Three different atoms in a one-dimensional trap

Atoms A, B and C of masses 3, 4 and 1 move on a continuous line, each in a harmonic trap with ħ = ω = 1. Pairs repel by gδ(x − x′), with g(AB) = 1, g(AC) = 0.5 and g(BC) = 0.5. E is the third level of odd parity of the internal motion, without the centre of mass's ½.

Bounds are rounded outwards (lower ones down, upper ones up). Gaps come from the printed numbers.

In mass-scaled coordinates this is a plane oscillator, where a pair of reduced mass μ makes a δ line of strength γ = g√μ: 1√(12/7) = 1.3093 for AB, 0.5√(3/4) = 0.43301 for AC and 0.5√(4/5) = 0.44721 for BC. Each ordering fills a wedge of angle φ, with cos²φ = (12/7) × (3/4)/3² = 1/7 (67.792°) for BAC, cos²φ = (12/7) × (4/5)/4² = 3/35 (72.976°) for ABC and cos²φ = (3/4) × (4/5)/1² = 3/5 (39.232°) for ACB. Free levels are 2, 2, 4, 4, 4, 4, 6, 6, …, and hard cores on all three pairs give 3 + 180°/72.976° in ABC, so 4 ≤ E ≤ 5.467.

Weinstein weakens each line by letting it act on only n Hermite modes. With G their free resolvent, each negative eigenvalue of 1/γ + G(ε) is a level lifted above ε. One mode for each line lifts this level by less than 0.01.

Rayleigh–Ritz with polynomials in each wedge's polar coordinates gives upper bounds. Gaps are relative to the shift from 4, about 0.0830.
n | trial functions | lower | upper | gap | time
1 | hard cores | 4.00 | 5.47 | 1771% | 0.12 s
2 | 18 | 4.08 | 4.25 | 205% | 0.13 s
4 | 60 | 4.082965 | 4.083053 | 0.11% | 0.16 s
8 | 126 | 4.08296752 | 4.08296782 | 0.00036% | 0.21 s
So 4.08296752 ≤ E ≤ 4.08296782. Eight modes give 4.037 without AB (whose trial ⟨V⟩ is 0.0004), 4.043 without AC (whose trial ⟨V⟩ is 0.033) and 4.016 without BC (whose trial ⟨V⟩ is 0.056).

The same methods enclose the other low levels of this symmetry.
level | free | bounds (lower at n = 8) | all cores hard
lowest | 2 | [2.381482, 2.381485] | 1 + 180°/72.976° ≈ 3.467 in ABC
second | 2 | [2.540050, 2.540056] | 1 + 180°/67.792° ≈ 3.655 in BAC
fourth | 4 | [4.344969, 4.344977] | 1 + 180°/39.232° ≈ 5.588 in ACB
fifth | 4 | [4.458774, 4.458788] | 3 + 180°/67.792° ≈ 5.655 in BAC
sixth | 4 | [4.588176, 4.588179] | 1 + 360°/72.976° ≈ 5.933 in ABC

Scaling all couplings:
g(AB), g(AC), g(BC) | lower at n = 16 | upper
0.1, 0.05, 0.05 | 4.0077160 | 4.0077161
0.5, 0.25, 0.25 | 4.0398866 | 4.0398867
2, 1, 1 | 4.1774672 | 4.1774676
10, 5, 5 | 4.8547265 | 4.8547288